Bounds on the magnetization of the infinite-U Hubbard model on the two-leg ladder at n = 2/3

Spin-½ electrons move on an infinite one-dimensional lattice with sites A and B in each cell, and the operators c are projected so that no site is doubly occupied. Each cell's bonds, with the far end's cell offset in brackets, are of two types:
  α (legs): A–A(1), B–B(1), with t = 1
  β (rungs): A–B, with t = 2
Each site has three bonds.

  H = −Σ_bonds t T_ij,

with T_ij = Σ_σ (c†_iσ c_jσ + h.c.) and n_i = n_i↑ + n_i↓. There are n = 2/3 electrons per site, or 4/3 per cell. Let m be twice the total Sᶻ per site, and e(m) the lowest energy per site at that m. How large can m be in a ground state, with and without a field term −b m?

Bounds are rounded outwards (lower ones down, upper ones up), the lines' intercepts down and trial values Φ up. Percentages come from the printed numbers.

Lower bounds come from Anderson's argument. In a symmetry-averaged state equivalent terms have equal means, so one cell of H − μ Σ n_i − 2bSᶻ has the same mean as any cluster operator h with the same total coefficient for each type of term. That mean is at least the lowest level of h over all particle numbers. All sites are equivalent. The coefficients are optimized on the sites A0 B0 A1 B1 A2, and then on A0 B0 A1 B1 A2 B2 A3 B3 A4 B4, there with T_ij and S_i·S_j allowed on further pairs (S_i the spin at i), in 11 s a point. Sites are named by position, so B1 is site B of cell 1. Upper bounds are from matrix-product states of bond dimension up to 56. The gap between the two is given relative to the energy 0.9597 that the lowest trial state gains over uncorrelated sites, filled at random. These have energy 0.

At m = 1/6, with sites numbered from 1 as listed, the coefficients on five sites, at μ = 1.85 and b = 0, round to
  h = −0.91 T_13 − 0.58 T_24 − 0.51 T_35 − 0.77 T_12 − 1.23 T_34 − 0.79 n_1 − 0.7 n_2 − 1.31 n_3 − 0.85 n_4 − 0.05 n_5.
With 0, 1, 2, … electrons the lowest levels are about 0.00, −2.85, −4.41, −4.618, −4.616, −3.70. The proved minimum gives e ≥ [−4.6176 + 1.85 × 4/3]/2 ≥ −1.0755. A separate certificate, not shown, has less rounded coefficients, and its own minimum over all particle numbers gives −1.0754.

At m = 5/9, the coefficients on five sites, at μ = 0.96 and b = 0.26, round to
  h = −0.88 T_13 − 0.59 T_24 − 0.53 T_35 − 0.8 T_12 − 1.2 T_34 − 0.28 n_1 − 0.33 n_2 − 0.86 n_3 − 0.27 n_4 − 0.18 n_5 − 0.3 Sᶻ_1 − 0.21 Sᶻ_2 − 0.24 Sᶻ_3 − 0.3 Sᶻ_4 + 0.01 Sᶻ_5.
The levels are about 0.00, −2.48, −3.49, −3.678, −3.675, −2.45. The proved minimum gives e ≥ [−3.6783 + 0.96 × 4/3 + 0.26 × 10/9]/2 ≥ −1.0548. A separate certificate with less rounded coefficients gives −1.0525.

The table's other lower bounds, including all those on 10 sites, come from separate certificates that are not shown. Unless stated otherwise, what follows uses the better lower bound in each row. Full polarization is m = 2/3. Each certificate holds at every m, as a line of slope b below e(m).
m | lower bound, 5 sites | lower bound, 10 sites | upper bound | gap | the better bound's line
0 | −1.0752 | −0.9801 | −0.9597 | 2.1% | −0.9801
1/6 | −1.0754 | −0.9801 | −0.9597 | 2.1% | −0.9801
1/3 | −1.0752 | −0.9802 | −0.9596 | 2.1% | −0.9802
4/9 | −1.0702 | −0.9789 | −0.9590 | 2.1% | −0.9914 + 0.028m
1/2 | −1.0638 | −0.9771 | −0.9582 | 2.0% | −0.9976 + 0.041m
5/9 | −1.0525 | −0.9742 | −0.9554 | 2.0% | −1.012 + 0.068m
2/3 | −1.0001 | −0.9554 | −0.9423 | 1.4% | –
At full polarization any large enough b will do, so no line is listed.

Without a field, no line may lie above a trial energy at the ground state's m. Here the state with m = 0 reaches −0.9597, and the table's lines give no useful limit on m. By convexity and spin reversal e(0) is the minimum, so full polarization costs at least −0.9554 + 0.9597 = 0.0043 and at most −0.9423 + 0.9801 = 0.0378 per site. To beat the state with m = 1/2, saturation needs b ≥ (−0.9554 + 0.9582)/(1/6) ≥ 0.016.

In a field, m minimizes e − bm. A line a + sm and a trial value Φ of e − bm then require a + (s − b)m ≤ Φ.
  At b = 0.06 the state with m = 5/9 reaches −0.9887, so m ≥ (−0.9887 + 0.9801)/(0 − 0.06) ≥ 0.14.
  At b = 0.02 or 0.04 the table's lines give no useful limit on m.

Convexity also brackets the field that holds a given m between chords (lower limits under 0.01 are left out):
  m = 1/6: b ≤ (−0.9554 + 0.9801)/(7/18) ≤ 0.07
  m = 1/3: b ≤ (−0.9554 + 0.9802)/(2/9) ≤ 0.12
  m = 4/9: b ≤ (−0.9423 + 0.9789)/(2/9) ≤ 0.17
  m = 1/2: b ≤ (−0.9423 + 0.9771)/(1/6) ≤ 0.21
  m = 5/9: b ≤ (−0.9423 + 0.9742)/(1/9) ≤ 0.29